Completing the square for He₂H⁴⁺ as a bent triatomic

Nuclei 1–3, of charges 2, 1, 2, are fixed in the xy plane with R₁₂ = 1.5, R₂₃ = 1.5 and an angle of 90° at 2, which the x axis bisects. An electron in ℝ³, at distances r₁, r₂, r₃ from them, has H = −½Δ − 2/r₁ − 1/r₂ − 2/r₃ in atomic units. We bound its ground energy E from below by an inequality that holds point by point.

Bounds are rounded outwards (lower ones down, upper ones up). Gaps, and the percentages of them closed, come from the printed numbers.

For any real vector field F, ‖∇ψ + Fψ‖² ≥ 0 shows that E is at least the infimum of W = V + ½div F − ½|F|², V being H's potential. With unit vectors uᵢ pointing away from the nuclei, div uᵢ = 2/rᵢ. So F = 2u₁ + u₂ + 2u₃ cancels V exactly, but reaches |F| = 5 far away and proves only E ≥ −12.5.

The point group C₂v makes the sites within {1,3} equivalent. The distances are
site | to 1 | to 2 | to 3
1 | 0 | 1.5 | 2.12
2 | 1.5 | 0 | 1.5

Keep those cusps but let F = Σ fᵢuᵢ weaken with tᵢ = rᵢ/(rᵢ + 1.5). Then V + ½div F = Σ [(fᵢ − Zᵢ)/rᵢ + ½uᵢ·∇fᵢ], Zᵢ being the charges. Tuning the coefficients, and then searching among round ones nearby, gives
f₁ = 2 − 2.8t₁ − 3.5t₁² + 2.8t₁t₂ + 3t₁t₃,
f₂ = 1 − 1.5t₂ − 1.5t₂² + 0.9t₂(t₁+t₃),
and the others by symmetry. Far away every t is 1, so Σ fᵢ = 2×1.5 + (−0.2) = 2.8 and W = −3.92. At some nearer points, in floating point, with W from the two rounded columns before it:
point | all tᵢ | all fᵢ | V + ½div F | ½F² | W
centroid | 0.43 0.32 0.43 | 1.10 0.61 1.10 | −3.577 | 0.003 | −3.580
midway 1–2 | 0.33 0.33 0.53 | 1.52 0.59 0.57 | −3.238 | 0.354 | −3.592
midway 1–3 | 0.41 0.41 0.41 | 1.23 0.43 1.23 | −3.247 | 0.093 | −3.340
1.5 beyond 1, seen from the centroid | 0.50 0.66 0.70 | 1.71 0.07 0.65 | −0.904 | 2.919 | −3.823
1.5 beyond 2, seen from the centroid | 0.65 0.50 0.65 | 0.88 0.46 0.88 | −1.222 | 2.178 | −3.400
At a nucleus W stays finite, but can depend on the direction of approach: −3.58 ± 0.55 at 1 and −4.16 ± 0.01 at 2. The lowest value that a search finds is −4.172, at the distances 0.60, 1.6, 2.2 from the nuclei. Points prove nothing between them, so interval arithmetic covers space, up to symmetry, with about 20000 boxes, and proves W ≥ −4.18 in all of them and beyond. Hence E ≥ −4.18.

W is concave in the coefficients, so tuning them is a convex problem. The proved floors below come from unrounded coefficients, tuned with a penalty on their size and a margin far away to spare boxes; the last column is the optimum without those, on sample points and uncertified. If ten million boxes give no proof, the penalty is raised, and the table counts only the last try. Gaps are measured from the top of −3.8789 ≤ E ≤ −3.8708, which 17 Sturmian shells give in 2.1 s.
terms in fᵢ | coefficients | E ≥ | gap/(−E) | boxes | time | optimum
tᵢ | 2 | −7.29 | 88% | 2000 | 0.7 s | −7.24
up to tᵢ² | 4 | −6.22 | 61% | 4000 | 0.2 s | −6.13
up to tᵢ⁴ | 8 | −4.56 | 18% | 20000 | 0.5 s | −4.51
up to tᵢ², tᵢtⱼ | 7 | −4.18 | 8.0% | 20000 | 1.8 s | −4.16
up to tᵢ³, tᵢtⱼ | 9 | −4.16 | 7.5% | 30000 | 1.3 s | −4.14
up to tᵢ⁴, tᵢtⱼ, tᵢ²tⱼ, tᵢtⱼ² | 17 | −3.98 | 2.8% | 300000 | 2.4 s | −3.98

From the optimum −6.13, two more powers of tᵢ close 72% of the gap, and the products tᵢtⱼ instead close 87%. In the second row, 55% of the optimum's Lagrange multipliers sit within 0.075 of {1,3}, where W swings over −4.07 ± 2.04 with the direction. With the products that swing is ± 0.64. Leaving out one product and its symmetric partners lowers the optimum −4.16 to −4.82 for t₁t₂ (1.5 apart) and −4.33 for t₁t₃ (2.12 apart).